Is the CCSD density matrix that of any state? Iminoborane (HBNH) with B–N at 2.1 Å, (10e, 10o)

The model geometry is linear, with these bond lengths in Å: B–N 1.24; B–H1 1.18; N–H2 1.00. From there B–N is set to 2.1 Å, the pieces moving rigidly. H is the Coulomb Hamiltonian of 10 electrons in the 10 natural orbitals of a ¹A₁ CASSCF/cc-pVDZ solution, with 2 inner orbitals (2 a₁) kept full. This finite model is defined by its integrals in double precision, and its lower bounds say nothing about the continuum.

Orbitals (C2v labels; main atomic weights):
1 (a₁): σ(N–H2); N 2s 54%, H2 1s 30%
2 (a₁): σ(B–H1); H1 1s 44%, B 2s 33%
3 (a₁): σ(B–N); N 2p 45%, N 2s 21%, B 2p 15%
4 (b₁), 5 (b₂): π(B–N); N 2p 70%, B 2p 29%
6 (b₁), 7 (b₂): π*(B–N); B 2p 69%, N 2p 29%
8 (a₁): σ*(B–N); B 2s 38%, B 2p 27%, N 2p 13%
9 (a₁): σ*(N–H2); H2 1s 51%, N 2p 20%
10 (a₁): σ*(B–H1); H1 1s 40%, B 2p 31%

The determinant Φ with occupations |2222200000⟩ lies at −79.8828 hartree. E is H's lowest singlet eigenvalue, in millihartree (mEh) from there, and −E will be called the correlation energy. Which positivity conditions do the CCSD moments break, and does that take the CCSD energy below E?

Energy bounds are rounded outwards (lower ones down, upper ones up), and the Hartree–Fock, MP2, CCSD and CCSD(T) energies towards E. The bounds' gaps, and the percentages that follow, come from the printed numbers.

⟨H⟩ is linear in the one- and two-electron density matrices (the moments), so its minimum under conditions that every state obeys is a lower bound, here certified in interval arithmetic. The minimizing moments are called the optimum. With annihilators a, occupations n = a†a and their total N, ⟨B†B⟩ ≥ 0 for any linear combination B of monomials aa (D), a†a† (Q) or a†a (G). For aaa (T1) or a†aa (T2), the three-electron terms cancel in ⟨B†B + BB†⟩ ≥ 0. The moments are spin-invariant, and obey the sum rules ⟨X(N − 10)⟩ = ⟨XS_z⟩ = 0 for X = 1 or a†a.

Full CI (5,180 ¹A₁ functions) gives a state Ψ with the leading weights |2222200000⟩ 0.739, |2220220000⟩ 0.046, |2222002000⟩ 0.046, |2221111000⟩ 0.045, |2211210100⟩ 0.022, |2212101100⟩ 0.022. Ψ proves E ≤ −259.65 and is numerically exact, so a lower bound's gap to that is its own slack. MP2, CCSD (iterated from the CISD amplitudes) and CCSD(T) are floating-point values for the same H, on the restricted Hartree–Fock solution that Φ relaxes to. Its HOMO–LUMO gap is 0.36 hartree. In mEh from Φ, it lies at −6.81, MP2 at −217.54, CCSD at −241.48 and CCSD(T) at −262.04.

The CCSD moments are symmetrized matrix elements between its left (Λ) and right states. They obey the sum rules and give its energy, but since the two states differ, squares need not be positive. Like the optima, they are uncertified. In this selection, n with no arrow counts both spins, and S is an orbital's spin.
rounded mean of | Ψ | CCSD | DQG+T1+T2 | DQG
n₁ | 1.981 | 1.982 | 1.980 | 1.971
n₂ | 1.969 | 1.972 | 1.967 | 1.952
n₃ | 1.902 | 1.920 | 1.896 | 1.889
n₄ | 1.784 | 1.767 | 1.760 | 1.737
n₅ | 1.784 | 1.874 | 1.760 | 1.737
n₆ | 0.213 | 0.230 | 0.235 | 0.236
n₇ | 0.213 | 0.125 | 0.235 | 0.236
n₈ | 0.116 | 0.093 | 0.126 | 0.182
n₉ | 0.021 | 0.020 | 0.023 | 0.031
n₁₀ | 0.018 | 0.018 | 0.019 | 0.029
a†₆↑a†₆↓a₄↓a₄↑ | −0.216 | −0.256 | −0.216 | −0.226
a†₈↑a†₈↓a₃↓a₃↑ | −0.112 | −0.115 | −0.120 | −0.128
a†₁₀↑a†₁₀↓a₂↓a₂↑ | −0.055 | −0.055 | −0.056 | −0.076
S₄·S₅ | −0.032 | −0.033 | −0.033 | −0.044
S₄·S₆ | −0.024 | −0.007 | −0.023 | −0.030

An eigenvalue is the least value of a condition's mean square over B with coefficients of norm 1. For the CCSD moments:
condition | eigenvalue | its operator B
D | −0.0048 | 0.87 a₇↓a₇↑ − 0.43 a₆↓a₆↑ + 0.16 a₅↓a₅↑ − 0.12 a₄↓a₄↑ + …
Q | −0.0047 | 0.89 a†₅↑a†₅↓ − 0.41 a†₄↑a†₄↓ + 0.16 a†₇↑a†₇↓ − 0.11 a†₆↑a†₆↓ + …
G | −0.0085 | 0.55 a†₅↑a₇↑ + 0.55 a†₅↓a₇↓ − 0.36 a†₄↑a₆↑ − 0.36 a†₄↓a₆↓ + 0.16 a†₃↑a₈↑ + …
T1 | −0.0018 | 0.48 a₇↓a₇↑a₁↑ − 0.43 a₆↓a₆↑a₁↑ + 0.33 a₆↓a₆↑a₃↑ − 0.25 a₁₀↑a₅↓a₅↑ + 0.24 a₈↓a₇↑a₅↑ + …
T2 | −0.014 | 0.43 n₆↑a₄↑ + 0.36 n₆↓a₄↑ − 0.35 a†₄↓a₆↓a₆↑ + 0.22 a†₇↓a₆↓a₅↑ + 0.21 a†₇↑a₆↑a₅↑ + …

CCSD violates D, for example on orbitals 5 [π(B–N)] and 7 [π*(B–N)]. Take B₁ = a₅↓a₅↑ and B₂ = a₇↓a₇↑.
rounded mean of | Ψ | CCSD
B₁†B₁ = n₅↑n₅↓ | 0.848 | 0.903
B₂†B₂ = n₇↑n₇↓ | 0.063 | 0.028
B₁†B₂ = a†₅↑a†₅↓a₇↓a₇↑ | −0.216 | −0.170
In the last column the cross term's size exceeds the Cauchy–Schwarz limit √(0.903×0.028) = 0.159. For B = B₁ + 5B₂, ⟨B†B⟩ = 0.903 + 25×0.028 − 10×0.170 = −0.097, against 0.263 in Ψ.

CCSD violates Q, for example on orbitals 5 [π(B–N)] and 7 [π*(B–N)]. Take B₁ = a†₇↑a†₇↓ and B₂ = a†₅↑a†₅↓.
rounded mean of | Ψ | CCSD
B₁†B₁ = (1−n₇↑)(1−n₇↓) = 1 − n₇↑ − n₇↓ + n₇↑n₇↓ | 0.8502 | 0.9036
B₂†B₂ = (1−n₅↑)(1−n₅↓) = 1 − n₅↑ − n₅↓ + n₅↑n₅↓ | 0.0648 | 0.0292
B₁†B₂ = a₇↓a₇↑a†₅↑a†₅↓ = a†₅↑a†₅↓a₇↓a₇↑ | −0.2162 | −0.1700
In the last column the cross term's size exceeds the Cauchy–Schwarz limit √(0.9036×0.0292) = 0.1624. For B = B₁ + 5B₂, ⟨B†B⟩ = 0.9036 + 25×0.0292 − 10×0.1700 = −0.0664, against 0.3082 in Ψ.

CCSD violates G, for example on orbitals 4, 5 [π(B–N)] and 6, 7 [π*(B–N)]. Take B₁ = a†₆↓a₅↓ and B₂ = a†₄↑a₇↑.
rounded mean of | Ψ | CCSD
B₁†B₁ = n₅↓(1−n₆↓) = n₅↓ − n₅↓n₆↓ | 0.8082 | 0.8299
B₂†B₂ = (1−n₄↑)n₇↑ = n₇↑ − n₄↑n₇↑ | 0.0228 | 0.0080
B₁†B₂ = a†₅↓a₆↓a†₄↑a₇↑ = −a†₄↑a†₅↓a₇↑a₆↓ | −0.0841 | −0.0926
In the last column the cross term's size exceeds the Cauchy–Schwarz limit √(0.8299×0.0080) = 0.0815. For B = B₁ + 7B₂, ⟨B†B⟩ = 0.8299 + 49×0.0080 − 14×0.0926 = −0.0745, against 0.7480 in Ψ.

The lower bounds L are:
conditions | L | gap over −E | seconds
DQ | −3948.97 | 1421% | 0.7
DQG | −303.78 | 17% | 1.3
DQG+T1 | −284.90 | 9.7% | 2.5
DQG+T1+T2 | −266.06 | 2.5% | 21
Each comes with an identity ⟨H⟩ − L = a sum of squares, which holds for any moments that obey the sum rules. Split by condition, the certificates found give, in mEh:
certificate | moments | D | Q | G | T1 | T2 | rounding | ⟨H⟩ − L
DQ | Ψ | 1861.30 | 1828.00 | – | – | – | 0.02 | 3689.32
DQ | CCSD | 1862.48 | 1845.01 | – | – | – | 0.00 | 3707.49
DQG | Ψ | 4.20 | 8.54 | 31.38 | – | – | 0.01 | 44.13
DQG | CCSD | 3.83 | 8.89 | 49.58 | – | – | 0.00 | 62.30
DQG+T1 | Ψ | 0.99 | 1.48 | 11.90 | 10.86 | – | 0.02 | 25.25
DQG+T1 | CCSD | 0.69 | 1.80 | 31.18 | 9.75 | – | 0.00 | 43.42
DQG+T1+T2 | Ψ | 0.30 | 0.29 | 0.55 | 0.05 | 5.21 | 0.01 | 6.41
DQG+T1+T2 | CCSD | 0.44 | 0.45 | 3.05 | 0.04 | 20.60 | 0.00 | 24.58

CCSD is at least 18.17 mEh above E (about 7.0% of −E), although no state has its moments. CCSD(T) lies within the last pair of printed bounds, which do not say on which side of E it is. MP2 is at least 42.11 mEh above E (about 16% of −E).